Ising model on the pyrochlore lattice: how to share the energy among clusters

The infinite pyrochlore lattice has sites (0,0,0), (1,1,0), (1,0,1), (0,1,1), repeated with periods (2,2,0), (2,0,2) and (0,2,2), with metric R² = x² + y² + z². Each site has a spin σ = ±1, and H = Σ J σᵢσⱼ − Σ h σᵢ, counting each pair once, with couplings labelled by symmetry class.

class | R² | example | pairs per site
1 | 2 | (0,0,0) to (1,1,0) | 3
3 | 8 | (0,0,0) to (−2,2,0), no site at its midpoint | 3

Bound the ground-state energy per site, E₀, for (J₁, J₃, h) = (3, −1, 1), (3, −1, 11) and (3, 1, 14).

With spatial averages M = ⟨σ⟩ and C = ⟨σᵢσⱼ⟩, the energy per site is E = 3J₁C₁ + 3J₃C₃ − hM. If a cluster's energy ε averages to E over its symmetry images, then E₀ ≥ min ε. Equal shares divide each coefficient by the number of such terms in the cluster. Optimized shares, from a linear program, move weight between terms that are congruent under the lattice's symmetries. Consistent marginals also allow differences of congruent products that are not in H, which average to zero too. Every bound is checked exactly on all states. The clusters need not be nested, and a site's letter also stands for its value.

sites | cluster | terms in M, C₁, C₃ | states up to symmetry
6 | a (1,1,0), b (2,2,0), c (1,0,1), d (3,2,1), e (2,0,2), f (3,1,2) | 6, 6, 3 | 13
7 | a (0,0,0), b (1,1,0), c (2,2,0), d (1,0,1), e (0,1,1), f (2,0,2), g (0,2,2) | 7, 9, 3 | 40
8 | a (3,−1,0), b (4,0,0), c (1,1,0), d (2,2,0), e (2,−1,1), f (1,0,1), g (4,1,1), k (3,2,1) | 8, 8, 4 | 43
12 | a (1,1,0), b (2,2,0), c (1,0,1), d (0,1,1), e (3,2,1), f (2,3,1), g (2,0,2), k (3,1,2), l (0,2,2), m (1,3,2), o (2,1,3), p (1,2,3) | 12, 18, 12 | 218

The 7-site cluster can be checked by hand. The table below lists its states up to symmetry, with their sums of the terms in M, C₁, C₃, and their energies.
For (3, −1, 1), equal shares for (M, C₁, C₃) are (−1/7, 1, −1), which gives ε₁ ≥ −45/7. Adding (3/28)(c + f + g) − (3/28)(b + d + e) − (1/12)(bc + df + eg) + (1/12)(bd + be + de), which averages to 0, gives ε₁′ ≥ −6.
For (3, −1, 11), equal shares are (−11/7, 1, −1), which gives ε₂ ≥ −75/7. Adding (19/28)(c + f + g) − (19/28)(b + d + e), which averages to 0, gives ε₂′ ≥ −17/2.
For (3, 1, 14), equal shares are (−2, 1, 1), which gives ε₃ ≥ −8. Adding −(1/4)(c + f + g) + (1/4)(b + d + e) − (3/4)(bc + df + eg) + (1/4)(bd + be + de) + (1/2)(ab + ad + ae), which averages to 0, gives ε₃′ ≥ −7.

abcdefg | sums of its terms | 7ε₁ | 21ε₁′ | 7ε₂ | 14ε₂′ | ε₃ | ε₃′
+++++++ | 7, 9, 3 | 35 | 105 | −35 | −70 | −2 | −2
++++++− | 5, 7, −1 | 51 | 152 | 1 | −17 | −4 | −2
+++++−− | 3, 5, −1 | 39 | 115 | 9 | −20 | −2 | 2
++++−++ | 5, 1, 3 | −19 | −56 | −69 | −119 | −6 | −7
++++−+− | 3, 3, −1 | 25 | 68 | −5 | −10 | −4 | −6
++++−−+ | 3, −1, −1 | −3 | −9 | −33 | −66 | −8 | −7
++++−−− | 1, 1, −1 | 13 | 31 | 3 | −13 | −2 | −2
+++−−++ | 3, −3, 3 | −45 | −126 | −75 | −112 | −6 | −7
+++−−+− | 1, −1, −1 | −1 | −2 | −11 | −3 | −4 | −6
+++−−−− | −1, 1, −1 | 15 | 38 | 25 | 50 | 2 | −1
++−++−− | 1, 3, 3 | −1 | −6 | −11 | −79 | 4 | 10
++−+−−+ | 1, −3, −1 | −15 | −46 | −25 | −69 | −6 | −3
++−+−−− | −1, −1, 3 | −27 | −90 | −17 | −72 | 4 | 6
++−−−++ | 1, −5, −1 | −29 | −79 | −39 | −59 | −8 | −7
++−−−+− | −1, −3, −1 | −13 | −39 | −3 | −6 | −2 | −2
++−−−−− | −3, −1, 3 | −25 | −83 | 5 | −9 | 8 | 7
+−+−−++ | 1, −3, 3 | −43 | −105 | −53 | −49 | −2 | −2
+−+−−+− | −1, −1, −1 | 1 | 19 | 11 | 60 | 0 | −1
+−+−−−− | −3, 1, −1 | 17 | 59 | 47 | 113 | 6 | 4
+−−−−−− | −5, 3, 3 | 5 | 15 | 55 | 110 | 16 | 13
−++++++ | 5, 3, 3 | −5 | −15 | −55 | −110 | −4 | −7
−+++++− | 3, 1, −1 | 11 | 32 | −19 | −57 | −6 | −7
−++++−− | 1, −1, −1 | −1 | −5 | −11 | −60 | −4 | −3
−+++−++ | 3, −1, 3 | −31 | −92 | −61 | −103 | −4 | −6
−+++−+− | 1, 1, −1 | 13 | 32 | 3 | 6 | −2 | −5
−+++−−+ | 1, −3, −1 | −15 | −45 | −25 | −50 | −6 | −6
−+++−−− | −1, −1, −1 | 1 | −5 | 11 | 3 | 0 | −1
−++−−++ | 1, −1, 3 | −29 | −78 | −39 | −40 | 0 | 0
−++−−+− | −1, 1, −1 | 15 | 46 | 25 | 69 | 2 | 1
−++−−−− | −3, 3, −1 | 31 | 86 | 61 | 122 | 8 | 6
−+−++−− | −1, −3, 3 | −41 | −126 | −31 | −119 | 2 | 5
−+−+−−+ | −1, −5, −1 | −27 | −82 | −17 | −53 | −4 | −2
−+−+−−− | −3, −3, 3 | −39 | −126 | −9 | −56 | 6 | 7
−+−−−++ | −1, −3, −1 | −13 | −31 | −3 | 13 | −2 | 0
−+−−−+− | −3, −1, −1 | 3 | 9 | 33 | 66 | 4 | 5
−+−−−−− | −5, 1, 3 | −9 | −35 | 41 | 63 | 14 | 14
−−+−−++ | −1, 3, 3 | 1 | 27 | 11 | 79 | 8 | 11
−−+−−+− | −3, 5, −1 | 45 | 151 | 75 | 188 | 10 | 12
−−+−−−− | −5, 7, −1 | 61 | 191 | 111 | 241 | 16 | 17
−−−−−−− | −7, 9, 3 | 49 | 147 | 119 | 238 | 26 | 26

For (3, −1, 1), take σ = −1 only where y ≡ 0 mod 2 (4-site cell). Its moments (M, C₁, C₃) are (0, −1/3, 1), so E₀ ≤ −6. The table gives a lowest state of each cluster under equal shares, and its lower bounds. Gaps, in brackets, are relative to the ordering energy (a uniformly random configuration’s energy minus this one’s), 6. An entry “same” repeats the bound to its left.

sites | lowest state | equal | optimized | marginals
6 | ++−−++ | −19/3 (5.6%) | same | same
7 | +++−−++ | −45/7 (7.1%) | −6 | same
8 | +−+−+−+− | −15/2 (25%) | −25/4 (4.2%) | −37/6 (2.8%)
12 | ++−−−−++++−− | −6 | same | same

So E₀ = −6. On 7 sites equal shares pick +++−−++, which, averaged over the cluster's symmetries, gives ⟨b⟩ = −1/3 but ⟨c⟩ = 1, although these are congruent. On 8 sites optimized shares still allow +++−−+−+, which gives ⟨ak⟩ = 1/2 but ⟨ad⟩ = −1/2.

For (3, −1, 11), take σ = −1 only where x + y + z ≡ 0 mod 4 (4-site cell). Its moments are (1/2, 0, 1), so E₀ ≤ −17/2. Gaps, in brackets, are relative to the ordering energy, 17/2.

sites | lowest state | equal | optimized | marginals
6 | ++−−++ | −29/3 (14%) | same | same
7 | +++−−++ | −75/7 (26%) | −17/2 | same
8 | +++−−+−+ | −35/4 (2.9%) | same | −17/2
12 | +++−+−++++−+ | −17/2 | same | same

So E₀ = −17/2.

For (3, 1, 14), take σ = −1 only at (0,0,0), (2,3,1), (3,1,2), (1,2,3), with periods (4,0,0), (0,4,0), (0,0,4) (16-site cell). Its moments are (1/2, 0, 0), so E₀ ≤ −7. Gaps, in brackets, are relative to the ordering energy, 7.

sites | lowest state | equal | optimized | marginals
6 | +−−++− | −12 (71%) | same | same
7 | ++++−−+ | −8 (14%) | −7 | same
8 | +−−+−++− | −12 (71%) | same | −26/3 (24%)
12 | +++−−+−++−++ | −26/3 (24%) | same | same

So E₀ = −7. On 7 sites equal shares pick ++++−−+, which gives ⟨ab⟩ = 1/3 but ⟨bc⟩ = −1/3.

The linear programs for the two largest clusters took 0.05 s on 8 sites and 0.09 s on 12 sites.